Delsarte–Yudin bounds for 19 particles on the sphere S² with the double-Gaussian potential exp(−4r²) − 0.25 exp(−r²)

N = 19 classical particles lie on the unit sphere in ℝ³, and r is the chord between two. The energy E sums exp(−4r²) − 0.25 exp(−r²) over all 171 pairs, and E₀ is its minimum. Particles may coincide.

Bounds are rounded outwards (lower ones down, upper ones up). Gaps and the slack on the trial come from the printed bounds, and shares of the slack are rounded so that they add up.

Write exp(−4r²) − 0.25 exp(−r²) as f(t), with t = x·y = 1 − r²/2. The zonal polynomials of S² are P₁ = t, P₂ = (3t² − 1)/2, P₃ = (5t³ − 3t)/2, P₄ = (35t⁴ − 30t² + 3)/8, P₅ = (63t⁵ − 70t³ + 15t)/8, … By the addition theorem, each structure factor S_k = 1 + (2/19) Σ_pairs P_k(t) is a sum of squares. For h = Σ c_k P_k,
E = 180.5 c₀ − 9.5 h(1) + Σ_pairs (f − h) + 9.5 Σ_(k≥1) c_k S_k,
so E₀ ≥ 180.5 c₀ − 9.5 h(1) if h ≤ f and c₁, c₂, … ≥ 0. Numerically f = 0.00114 + 0.0652 P₁ + 0.150 P₂ + 0.177 P₃ + 0.148 P₄ + 0.0999 P₅ + 0.0577 P₆ + 0.0293 P₇ + 0.0133 P₈ + … No coefficient with 1 ≤ k ≤ 20 is below −10⁻⁵.

Linear programs find h, and interval arithmetic proves h ≤ f. The dual optimum (uncertified) gives a particle w partners at each contact point t, and its first negative S_k shows the least degree worth trying next.
degree | t (w) with w ≥ 0.01 | f(t) | lower bound | next S_k ≤ −0.002 (k ≤ 30) | seconds
1 | 0.538 (18) | −0.074 | −12.73 | S₂ = −0.19 | 0.07
2 | 0.544 (18) | −0.074 | −12.72 | S₃ = −6.4 | 0.05
3 | −0.418 (6.7), 0.607 (11.3) | −0.015, −0.071 | −8.54 | S₄ = −4.6 | 0.07
4 | −1 (1.4), −0.26 (8.3), 0.641 (8.3) | −0.005, −0.02, −0.065 | −6.81 | S₅ = −5.3 | 0.04
5 | −0.804 (4.6), −0.12 (7.6), 0.624 (5.8) | −0.007, −0.026, −0.068 | −5.979 | S₆ = −1.9 | 0.07
7 | −1 (0.89), −0.672 (5), −0.029 (6.8), 0.639 (5.4) | −0.005, −0.009, −0.032, −0.066 | −5.842 | S₉ = −0.86 | 0.05
9 | −0.981 (1.1), −0.659 (4.9), −0.024 (6.7), 0.64 (5.3) | −0.005, −0.009, −0.032, −0.066 | −5.839 | S₁₀ = −1.6 | 0.09
12 | −1 (0.66), −0.881 (0.66), −0.669 (4.2), −0.167 (3.1), 0.058 (4.1), 0.643 (5.2) | −0.005, −0.006, −0.009, −0.024, −0.037, −0.065 | −5.821 | S₁₉ = −0.31 | 0.09
30 | −0.996 (0.73), …, −0.296 (0.08), −0.156 (3.2), 0.062 (3.9), 0.643 (5.2) | −0.005, …, −0.019, −0.025, −0.038, −0.065 | −5.821 | – | 0.1

The best of 300 descents has, numerically, the point group C2v and 7 kinds of site, with t from −0.99 to 0.708. Its S_k start 1.5×10⁻⁶, 0.0057, 0.0055, 0.014, 0.0089, 0.13, 2.0, 3.7. Its verified energy gives −5.821 ≤ E₀ ≤ −5.717. Random positions average 0.196, so the correlation energy (the amount that the upper bound saves) is 5.913. Relative to the correlation energy, the gap is 119% at degree 1, 118% at 2, 48% at 3, 18% at 4, 4.4% at 5, 2.1% at 7, 2.1% at 9, 1.8% at 12 and 1.8% at 30.

A short certificate is exactly
h = −0.01693 + 0.0164 P₁ + 0.0809 P₂ + 0.0984 P₃ + 0.0713 P₄ + 0.0345 P₅ + 0.0094 P₆,
with h ≤ f proved on 17 subintervals. It has h(1) = 0.29397 against f(1) = 0.75, so E₀ ≥ −5.849. Its slack on the trial is 0.132. From unrounded values, the S_k supply 25.4% of that, including S₂ (3.4%), S₃ (3.9%), S₄ (7.0%), S₅ (2.2%) and S₆ (8.9%). The table shares out the rest, assigning the trial's pairs to the nearest local minimum of f − h.
t | P₁, P₂, P₃, P₄, P₅, P₆ | f | h | pairs | share of slack
−1 | −1, 1, −1, 1, −1, 1 | −0.00458 | −0.00463 | 9 | 3.6%
−0.667 | −0.667, 0.167, 0.259, −0.427, 0.306, −0.018 | −0.00891 | −0.00896 | 46 | 9.2%
−0.03 | −0.03, −0.499, 0.045, 0.372, −0.056, −0.307 | −0.03160 | −0.03166 | 64 | 18.0%
0.639 | 0.639, 0.112, −0.306, −0.427, −0.246, 0.068 | −0.06576 | −0.06576 | 52 | 43.8%

The same h gives E₀ ≥ −0.008465N² − 0.146985N for every N.
N | lower | upper
17 | −4.946 | −4.821
18 | −5.3884 | −5.2884
19 | −5.849 | −5.717
20 | −6.326 | −6.200
21 | −6.820 | −6.647